Ground-state bootstrap of a Fermi–Pasta–Ulam–Tsingou chain with fixed ends

On the whole of ℝ³, with ħ = 1, H = ½(p_x² + p_y² + p_z²) + V and
  V = 0.5[x² + (y − x)² + (z − y)² + z²] + [x⁴ + (y − x)⁴ + (z − y)⁴ + z⁴] − 2x².
Bound the ground energy E₀ on both sides.

Bounds, including derived ones, are rounded outwards (lower ones down, upper ones up). Widths and growth factors come from the printed numbers, and keep two significant digits.

Expanded, V = 2x⁴ − 4x³y + 6x²y² − 4xy³ + 2y⁴ − 4y³z + 6y²z² − 4yz³ + 2z⁴ − x² − xy + y² − yz + z². The ground state is invariant under (x, y, z) → (−x, −y, −z). The partial derivatives of V are
  V_x = 8x³ − 12x²y + 12xy² − 4y³ − 2x − y
  V_y = −4x³ + 12x²y − 12xy² + 8y³ − 12y²z + 12yz² − 4z³ − x + 2y − z
  V_z = −4y³ + 12y²z − 12yz² + 8z³ − y + 2z
Stationarity, ⟨[H, O]⟩ = 0, gives
  O = xp_x: ⟨p_x²⟩ = 8⟨x⁴⟩ − 12⟨x³y⟩ + 12⟨x²y²⟩ − 4⟨xy³⟩ − 2⟨x²⟩ − ⟨xy⟩
  O = yp_y: ⟨p_y²⟩ = −4⟨x³y⟩ + 12⟨x²y²⟩ − 12⟨xy³⟩ + 8⟨y⁴⟩ − 12⟨y³z⟩ + 12⟨y²z²⟩ − 4⟨yz³⟩ − ⟨xy⟩ + 2⟨y²⟩ − ⟨yz⟩
  O = zp_z: ⟨p_z²⟩ = −4⟨y³z⟩ + 12⟨y²z²⟩ − 12⟨yz³⟩ + 8⟨z⁴⟩ − ⟨yz⟩ + 2⟨z²⟩
  O = xp_y − yp_x: −4⟨x⁴⟩ + 4⟨x³y⟩ − 4⟨xy³⟩ − 12⟨xy²z⟩ + 12⟨xyz²⟩ − 4⟨xz³⟩ + 4⟨y⁴⟩ − ⟨x²⟩ + 4⟨xy⟩ − ⟨xz⟩ + ⟨y²⟩ = 0
  O = xp_z − zp_x: −8⟨x³z⟩ + 12⟨x²yz⟩ − 4⟨xy³⟩ − 12⟨xyz²⟩ + 8⟨xz³⟩ + 4⟨y³z⟩ − ⟨xy⟩ + 4⟨xz⟩ + ⟨yz⟩ = 0
So E₀ = ⟨ε⟩, with ε = 6x⁴ − 12x³y + 18x²y² − 12xy³ + 6y⁴ − 12y³z + 18y²z² − 12yz³ + 6z⁴ − 2x² − 2xy + 2y² − 2yz + 2z².

Every state has ⟨O†O⟩ ≥ 0, and the ground state also has ⟨O†[H, O]⟩ ≥ 0, as O cannot lower its energy. For O = ∂_x + W, with a polynomial W, these are ⟨P⟩ ≥ 0 and ⟨N⟩ ≥ 0, where
  P = xV_x + W² − W_x, N = ½V_xx − 2WV_x + 0.5|∇W|², and likewise in the other variables.

From below:
  O = ∂_x + 1.3x − 0.8y − 0.2z: P₁ = 8x⁴ − 12x³y + 12x²y² − 4xy³ − 0.31x² − 3.08xy − 0.52xz + 0.64y² + 0.32yz + 0.04z² − 1.3
  O = ∂_y − 0.8x + 2.1y − 0.7z: P₂ = −4x³y + 12x²y² − 12xy³ + 8y⁴ − 12y³z + 12y²z² − 4yz³ + 0.64x² − 4.36xy + 1.12xz + 6.41y² − 3.94yz + 0.49z² − 2.1
  O = ∂_z − 0.2x − 0.7y + 2z: P₃ = −4y³z + 12y²z² − 12yz³ + 8z⁴ + 0.04x² + 0.28xy − 0.8xz + 0.49y² − 3.8yz + 6z² − 2
  ε − 0.5P₁ − 0.5P₂ − 0.5P₃ = 2x⁴ − 4x³y + 6x²y² − 4xy³ + 2y⁴ − 4y³z + 6y²z² − 4yz³ + 2z⁴ − 2.185x² + 1.58xy + 0.1xz − 1.77y² + 1.71yz − 1.265z² + 2.7
This equals 1.67 + vᵀGv, where the positive pivots of G's Gaussian elimination show that it is a sum of squares:
  v = (z², yz, y², xz, xy, x², 1), G = [2, −2, 0.6, 0, 0.52, −0.23, −0.6325; −2, 4.8, −2, −0.52, −0.1, 0, 0.855; 0.6, −2, 2, 0.1, −2, 1.1, −0.885; 0, −0.52, 0.1, 0.46, 0, 0, 0.05; 0.52, −0.1, −2, 0, 3.8, −2, 0.79; −0.23, 0, 1.1, 0, −2, 2, −1.0925; −0.6325, 0.855, −0.885, 0.05, 0.79, −1.0925, 1.03], pivots ≈ 2.0, 2.8, 1.1, 0.34, 0.10, 0.93, 0.030
Hence E₀ ≥ 1.67.

From above:
  O = ∂_x + 3.9x − 0.4y − 0.3z: N₄ = −62.4x⁴ + 100x³y + 4.8x³z − 103.2x²y² − 7.2x²yz + 40.8xy³ + 7.2xy²z − 3.2y⁴ − 2.4y³z + 27.6x² − 5.8xy − 1.2xz + 5.2y² − 0.6yz + 6.73
  O = ∂_y − 0.4x + 3.9y − 0.1z: N₅ = −3.2x⁴ + 40.8x³y − 0.8x³z − 103.2x²y² + 2.4x²yz + 100xy³ − 12xy²z + 9.6xyz² − 3.2xz³ − 62.4y⁴ + 95.2y³z − 96y²z² + 33.6yz³ − 0.8z⁴ + 5.2x² − 2.6xy − xz − 3.6y² − 3.8yz + 5.8z² + 8.69
  O = ∂_z − 0.3x − 0.1y + 3.8z: N₆ = −2.4xy³ + 7.2xy²z − 7.2xyz² + 4.8xz³ − 0.8y⁴ + 32.8y³z − 93.6y²z² + 92.8yz³ − 60.8z⁴ − 0.6xy + 1.2xz + 5.8y² − 4yz − 3.2z² + 8.27
  −ε − 0.12N₄ − 0.13N₅ − 0.14N₆ = 1.904x⁴ − 5.304x³y − 0.472x³z + 7.8x²y² + 0.552x²yz − 5.56xy³ − 0.312xy²z − 0.24xyz² − 0.256xz³ + 2.608y⁴ − 4.68y³z + 7.584y²z² − 5.36yz³ + 2.616z⁴ − 1.988x² + 3.118xy + 0.106xz − 2.968y² + 3.126yz − 2.306z² − 3.0951
This equals −4.43 + vᵀGv:
  v = (z², yz, y², xz, xy, x², 1), G = [2.616, −2.68, 1.09, −0.128, 0.12, −0.238, −1.153; −2.68, 5.404, −2.34, −0.24, −0.08, 0.04, 1.563; 1.09, −2.34, 2.608, −0.076, −2.78, 1.33, −1.484; −0.128, −0.24, −0.076, 0.476, 0.236, −0.236, 0.053; 0.12, −0.08, −2.78, 0.236, 5.14, −2.652, 1.559; −0.238, 0.04, 1.33, −0.236, −2.652, 1.904, −0.994; −1.153, 1.563, −1.484, 0.053, 1.559, −0.994, 1.3349], pivots ≈ 2.6, 2.7, 1.6, 0.39, 0.15, 0.077, 0.041
Hence E₀ ≤ 4.43.

Give weight 1 to x, y and z and weight 2 to each momentum. Both conditions, for all O up to a total weight, and stationarity, for products of two such O, form a semidefinite program in the moments. Its least and greatest ⟨H⟩ bound E₀, and its duals are checked exactly. The width between the bounds is relative to the zero-point energy, E₀ − min V ≈ 3.17.

constraints | free moments | lower | upper | width | seconds
⟨V⟩ with position moments only | 21 | −0.4286 | none | — | 0.03
weight 2, without ⟨O†[H, O]⟩ ≥ 0 | 18 | 1.83 | none | — | 0.04
weight 2 (13 operators) | 18 | 1.83 | 3.88 | 0.65 | 0.06
weight 3 (32 operators) | 52 | 2.7285 | 2.85 | 0.038 | 0.3
weight 4 (71 operators) | 109 | 2.737956 | 2.7401 | 6.8×10⁻⁴ | 3
weight 5 (140 operators) | 225 | 2.73804230 | 2.7380510 | 2.7×10⁻⁶ | 43

Trial states give E₀ ≤ 3.16 (Hartree product) and E₀ ≤ 2.73804293 (24 oscillator states a variable). The bootstrap's upper bound passes the first at weight 3.

With constraints left out at weight 4, each bound's distance from the opposite end of the best interval, [2.73804230, 2.73804293], grows by the factor in brackets:

restriction | lower | upper
no O above weight 2 mixes variables | 2.50 (×2700) | 3.18 (×210)
no O above weight 2 mixes three variables | 2.73791 (×1.5) | 2.7406 (×1.2)
⟨O†O⟩ only to weight 3 | 2.7311 (×80) | 2.773 (×17)
no O of weight 4 acts on y | 2.7359 (×25) | 2.771 (×16)
no O of weight 4 acts on z | 2.7362 (×21) | 2.766 (×14)

The same constraints bound other means. The further columns are uncertified.

mean of | certified at weight 4 | a loose optimum at weight 2, without ⟨O†[H, O]⟩ ≥ 0 | Hartree product state
x² | [0.3402, 0.3429] | 0.62 | 0.23
y² | [0.2750, 0.2764] | 0.43 | 0.15
z² | [0.22447, 0.22498] | 0.32 | 0.18
xy | [0.1497, 0.1516] | 0.31 | 0 within 10⁻⁴
yz | [0.09806, 0.09887] | 0.17 | 0 within 10⁻⁴
xz | [0.0712, 0.0724] | 0.15 | 0 within 10⁻⁴
x⁴ | [0.2993, 0.3011] | 0.38 | 0.14
p_x² | [1.0182, 1.0209] | 0.64 | 1.11

The covariance of x and y is in [0.1497, 0.1516], so they are correlated. The variance of x is at least 0.34, so the dipole sum rule makes its polarizability at least 4 × 0.34² ≥ 0.462. The harmonic approximation min V + ½Σω, with min V ≈ −0.4286 and ω ≈ 1.220, 2.197, 2.772, gives 2.6659, which is provably too low.